Spectral gap of a quantum graph with eleven vertices and 15 wires

The wires are AD, AH, BD, DG, EI, FH, HK of length 1; AB, AF, BC, BG, CE, CF, EF, GJ of length 3. The Hamiltonian is −d²/dx², with ψ continuous and outgoing slopes that add up to zero at each vertex, so λ₁ = 0. Bound the gap λ₂. Which wire's length matters most?

Bounds are rounded outwards (lower ones down, upper ones up). Percentages and ratios come from the printed bounds.

Cutting EI, GJ or HK disconnects the graph, so rearrangement compares it only with an interval of the same length 31 (Nicaise): λ₂ ≥ π²/961 ≥ 0.0102.

From above, take ψ linear on each wire, with A = 1, B = 3, C = −4, D = 4, E = −8, F = −3, G = 7, H = −1, I = −8, J = 11, K = −1.

wire | ℓ | ∫ψ′² | ∫ψ | ∫ψ²
AB | 3 | 4/3 | 6 | 13
AD | 1 | 9 | 5/2 | 7
AF | 3 | 16/3 | −3 | 7
AH | 1 | 4 | 0 | 1/3
BC | 3 | 49/3 | −3/2 | 13
BD | 1 | 1 | 7/2 | 37/3
BG | 3 | 16/3 | 15 | 79
CE | 3 | 16/3 | −18 | 112
CF | 3 | 1/3 | −21/2 | 37
DG | 1 | 9 | 11/2 | 31
EF | 3 | 25/3 | −33/2 | 97
EI | 1 | 0 | −8 | 64
FH | 1 | 4 | −2 | 13/3
GJ | 3 | 16/3 | 27 | 247
HK | 1 | 0 | −1 | 1
all | 31 | 224/3 | −1 | 725

With its mean removed, λ₂ ≤ (224/3)/(725 − (−1)²/31) = 3472/33711 ≤ 0.1030.

On all such functions, ∫ψ′² − 0.099∫ψ² has the diagonal (2.403, 1.67, 0.703, 2.901, 1.436, 1.67, 1.436, 2.901, 0.967, 0.2343, 0.967) and the off-diagonals −1.0165 for ℓ = 1 and −0.3828 for ℓ = 3. Of its pivots 2.40, 1.61, 0.612, 1.48, 1.18, 0.856, −0.273, 7.92, 0.339, 0.023, 0.447, one is negative, so these functions' gap exceeds 0.099. The rest of a general ψ vanishes at the vertices, adds its energy without a cross term, and costs at least π²/9. By Cauchy–Schwarz, 1/λ₂ ≤ 1/0.099 + 9/π², so λ₂ ≥ 0.09080. Dividing the wires into equal elements, the same two arguments give:

length | nodes | lower | upper | width/upper | time
1 | 27 | 0.09552 | 0.09646 | 0.97% | 1 ms
1/2 | 58 | 0.09564 | 0.09589 | 0.26% | 3 ms
1/4 | 120 | 0.095680 | 0.095739 | 0.062% | 10 ms
1/8 | 244 | 0.095688 | 0.095703 | 0.016% | 40 ms

On a wire of length ℓ, a solution of energy k² is fixed by its end values, which allows an exact count. The number of levels below k² is Σ⌊kℓ/π⌋ plus the number of negative Gaussian pivots of the vertex matrix with diagonal Σ cot kℓ and off-diagonals −1/sin kℓ.

Here every kℓ is below π, so only the pivots count.

k | pivots, A to K | count
0.30933 | 7.76, 5.17, 1.95, 4.75, 3.75, 2.61, −1.19, 21.7, 1.06, 0.019, 0.013 | 1
0.30934 | 7.76, 5.17, 1.94, 4.75, 3.75, 2.61, −1.19, 21.7, 1.06, 0.018, −0.0011 | 2

The count alone gives 0.0956850 ≤ λ₂ ≤ 0.0956913, and its lower bound is 9.4 times the first one. The elements' best lower bound is sharper, so in all 0.095688 ≤ λ₂ ≤ 0.0956913.

Shortening a wire cannot lower λ₂. Here each in turn loses a length of 1/2.

wire | trial ψ at its vertices | new λ₂ ≥ | new λ₂ ≤ | change of midpoint
BC | 3, −4 | 0.10013 | 0.10014 | +4.6%
EF | −8, −3 | 0.099412 | 0.099413 | +3.9%
AF | 1, −3 | 0.097304 | 0.097305 | +1.7%
BG | 3, 7 | 0.098461 | 0.098463 | +2.9%
CE | −4, −8 | 0.099216 | 0.099217 | +3.7%
GJ | 7, 11 | 0.10258 | 0.10259 | +7.2%
AD | 1, 4 | 0.10110 | 0.10111 | +5.7%
DG | 4, 7 | 0.10262 | 0.10263 | +7.2%
AB | 1, 3 | 0.096385 | 0.096386 | +0.73%
AH | 1, −1 | 0.099316 | 0.099317 | +3.8%
FH | −3, −1 | 0.099002 | 0.099003 | +3.5%
BD | 3, 4 | 0.096791 | 0.096793 | +1.2%
CF | −4, −3 | 0.096733 | 0.096734 | +1.1%
EI | −8, −8 | 0.099399 | 0.099400 | +3.9%
HK | −1, −1 | 0.095751 | 0.095753 | +0.07%

Among these, the largest rise is 7.2%, for DG.